Free energy of a mixed-spin Heisenberg cluster on a ring of 9

Quantum spins a, c, e, g, i of size 1/2 and b, d, f, h of size 1 have H = ΣJ S·S′ = a·b + b·c + c·d + d·e + e·f + f·g + g·h + h·i − 2 a·i. With ħ and Boltzmann's constant 1, bound F = −T ln Z at T = 2.

Bounds are rounded outwards (lower ones down, upper ones up), and the gaps between them come from the printed numbers.

There are 2⁵ × 3⁴ = 2592 states. With X = S(S + 1) = 3/4 and 2, the means mₙ of Hⁿ over them are m₁ = 0, m₂ = ΣJ²XX′/3 = (8×(3/4)×2 + 4×(3/4)²)/3 = 19/4 and, with no triangles, m₃ = −ΣJ³XX′/6 = −(8×(3/4)×2 − 8×(3/4)²)/6 = −5/4. Exact integer traces give the next ones as 949/16, −405/8, 69767/64, −358141/192.

Adding angular momenta, a·b ≥ −1, −2 a·i ≥ −1/2, c·(b + d) ≥ −3/2, e·(d + f) ≥ −3/2, g·(f + h) ≥ −3/2 and h·i ≥ −1, so H ≥ −7. Likewise b·(a + c) ≤ 1, −2 a·i ≤ 3/2, d·(c + e) ≤ 1, f·(e + g) ≤ 1 and h·(g + i) ≤ 1, so H ≤ 11/2.

Z/2592 is the mean over the spectrum of φ(x) = exp(−(1/2)x), whose derivatives alternate in sign. A Gauss, Radau or Lobatto rule replaces the spectrum by a few weighted nodes with the same first K moments. It fixes none, one or both of those two ends as nodes, and the others are the roots of an orthogonal polynomial. By Hermite's remainder it overestimates Z if it has a node at −7, and otherwise underestimates it.
K = 2: Radau gives (19/215) φ(−7) + (196/215) φ(19/28) ≈ 2.926 + 0.649, so F ≥ −18.269.
   Radau gives (121/140) φ(−19/22) + (19/140) φ(11/2) ≈ 1.331 + 0.009, so F ≤ −16.305.
K = 3: Lobatto gives 0.04445 φ(−7) + 0.8714 φ(−47/270) + 0.08415 φ(11/2) ≈ 1.472 + 0.951 + 0.005, so F ≥ −17.495.
   Gauss, from the roots of 76x² + 20x − 361, gives 0.46987 φ(−2.3150) + 0.5301 φ(2.052) ≈ 1.4951 + 0.1900, so F ≤ −16.764.
K = 4: Radau, from the roots of 12892x² − 12924x − 50165, gives 0.01648 φ(−7) + 0.5845 φ(−1.534) + 0.3990 φ(2.537) ≈ 0.546 + 1.259 + 0.112, so F ≥ −17.022.
   Radau, from the roots of 128x² + 234x − 435, gives 0.316654 φ(−2.9717) + 0.646724 φ(1.1436) + (173/4724) φ(11/2) ≈ 1.3992 + 0.3651 + 0.0023, so F ≤ −16.858.
K = 5: Lobatto, from the roots of 67184x² + 34902x − 243625, gives 0.009513 φ(−7) + 0.43560 φ(−2.1817) + 0.5302 φ(1.662) + 0.02465 φ(11/2) ≈ 0.3150 + 1.2967 + 0.2310 + 0.0016, so F ≥ −16.945.
   Gauss, from the roots of 5536x³ + 4420x² − 67964x − 14075, gives 0.1595 φ(−3.830) + 0.6129 φ(−0.2051) + 0.2276 φ(3.237) ≈ 1.083 + 0.679 + 0.045, so F ≤ −16.903.
K = 6: Radau, from the roots of x³ − 0.916362x² − 10.5577x + 4.13003, gives 0.0047527 φ(−7) + 0.25602 φ(−3.0251) + 0.57412 φ(0.38376) + 0.16511 φ(3.5577) ≈ 0.157 + 1.162 + 0.474 + 0.028, so F ≥ −16.920.
   Radau, from the roots of x³ + 2.793x² − 8.631x − 9.320, gives 0.1013 φ(−4.297) + 0.5350 φ(−0.9017) + 0.3498 φ(2.406) + 0.01389 φ(11/2) ≈ 0.868 + 0.840 + 0.105 + 0.001, so F ≤ −16.911.

Twenty traces took 5 s. Gaps are relative to −T ln 2592 − F, which is 1.19 at the last row's midpoint.
K | F ≥ | F ≤ | gap
6 | −16.9192 | −16.9116 | 0.64%
7 | −16.9158 | −16.9142 | 0.13%
8 | −16.91489 | −16.91465 | 0.020%
9 | −16.914791 | −16.914756 | 0.0029%
10 | −16.9147700 | −16.9147655 | 0.00038%
11 | −16.91476824 | −16.91476766 | 4.9×10⁻⁵%
For the lower bound at K = 6, the bond-by-bond floor −17/2 gives −16.9225, and the floor −6.53 from a certified diagonalization gives −16.9182.

The susceptibility has χT = tr M²e^(−H/T)/Z, with M = ΣSᶻ. The same rules bound that trace, on the spectrum weighted by M², and it is divided by the opposite bound on Z. The mean of M² over all states is ΣX/3 = 47/12, that of M²H is (2/9)ΣJXX′ = 29/12, and higher powers of H give 881/48, 25, 13825/64, 602171/1728. With K = 12:
T | F ≥ | F ≤ | χT ≥ | χT ≤
8 | −63.181 | −63.180 | 3.614 | 3.615
4 | −32.042 | −32.041 | 3.316 | 3.317
2 | −16.915 | −16.914 | 2.768 | 2.769
1 | −10.112 | −10.111 | 1.968 | 1.970
1/2 | −7.63 | −7.60 | 1.25 | 1.40